Nine particles with a nuclear force without exchange: the lowest level of each permutation symmetry

Nine particles of equal mass move in the three-dimensional continuum at zero total momentum, with H = Σpᵢ²/2m + Σv(rᵢⱼ) over 36 pairs and v(r) = 145 exp(−(r/0.82)²) − 83 exp(−(r/1.6)²). Units are MeV and fm, with ħ²/m = 41.47. Functions of their positions are sorted by Young diagrams, from the symmetric [9] to the antisymmetric [1,1,1,1,1,1,1,1,1]. Bound the bottom E of the spectrum for each diagram with at most four columns (as spin and isospin require of nucleons) and at most four rows. Which orderings follow?

Bounds are rounded outwards (lower ones down, upper ones up). Gaps come from the printed numbers.

Pairs. At zero total momentum H is the sum over pairs of ap² + v with a = 82.94/9 (Hall–Post), so an even pair is above that operator's lowest even level, and an odd pair above its lowest odd one (0 if there is none). These are at least −12.00 and −4.07. On average, even pairs outnumber odd ones by the diagram's content, Σ(column − row).
Stars. H is also half the sum, over each choice of a central particle, of the others moving independently around it in ap² + v with a = 41.47/8 (Lévy-Leblond). They must fill its levels as if each column of the diagram were one kind of fermion. Let Fₙ be the sum of the lowest n states; labels such as 1p count the levels within a partial wave. A column of length n then contributes [(9 − n)Fₙ + nFₙ₋₁]/2. The lowest states are at or above −15.98 (1s) and −10.76 (1p ×3).
diagram | content | even, odd pairs | pairs: E ≥
[4,4,1] | 6 | 21, 15 | −313.1
[4,3,2] | 3 | 19.5, 16.5 | −301.2
[4,3,1,1] | 1 | 18.5, 17.5 | −293.3
[4,2,2,1] | −1 | 17.5, 18.5 | −285.3
[3,3,3] | 0 | 18, 18 | −289.3
[3,3,2,1] | −3 | 16.5, 19.5 | −277.4
[3,2,2,2] | −6 | 15, 21 | −265.5
Stars beat pairs for none of these; for [3,2,2,2] they give 5 F₄ + 4 F₃ + 4 F₁ ≥ −455.3.

Upper bounds come from one determinant for each column, a product that has exactly that symmetry because the columns fill nested sets of oscillator orbitals, the lowest being exp(−r²/2s), filled in the order x, y, z, xx, xy, xz, yy, …. With Q quanta, their internal kinetic energy is 41.47(Q + 12)/2s, and their potential energy is a sum of Talmi integrals Iₖ, the means of v in the densities r²ᵏ exp(−r²/2s). The gap to the best lower bound is relative to the size of the lower bound.
diagram | Q | ⟨V⟩ | s | E ≤ | gap
[4,4,1] | 5 | (75/4)I₀ + 12I₁ + (21/4)I₂ | 1.16 | −196.1 | 37%
[4,3,2] | 5 | (35/2)I₀ + (29/2)I₁ + 4I₂ | 1.13 | −199.0 | 34%
[4,3,1,1] | 5 | (67/4)I₀ + 16I₁ + (13/4)I₂ | 1.11 | −200.8 | 32%
[4,2,2,1] | 5 | 16I₀ + (35/2)I₁ + (5/2)I₂ | 1.1 | −202.8 | 29%
[3,3,3] | 6 | 15I₀ + 15I₁ + 6I₂ | 1.12 | −163.3 | 44%
[3,3,2,1] | 6 | (55/4)I₀ + (35/2)I₁ + (19/4)I₂ | 1.1 | −166.5 | 40%
[3,2,2,2] | 6 | (51/4)I₀ + (39/2)I₁ + (15/4)I₂ | 1.08 | −169.3 | 36%

What follows. The bounds order 0 of the 21 pairs of diagrams.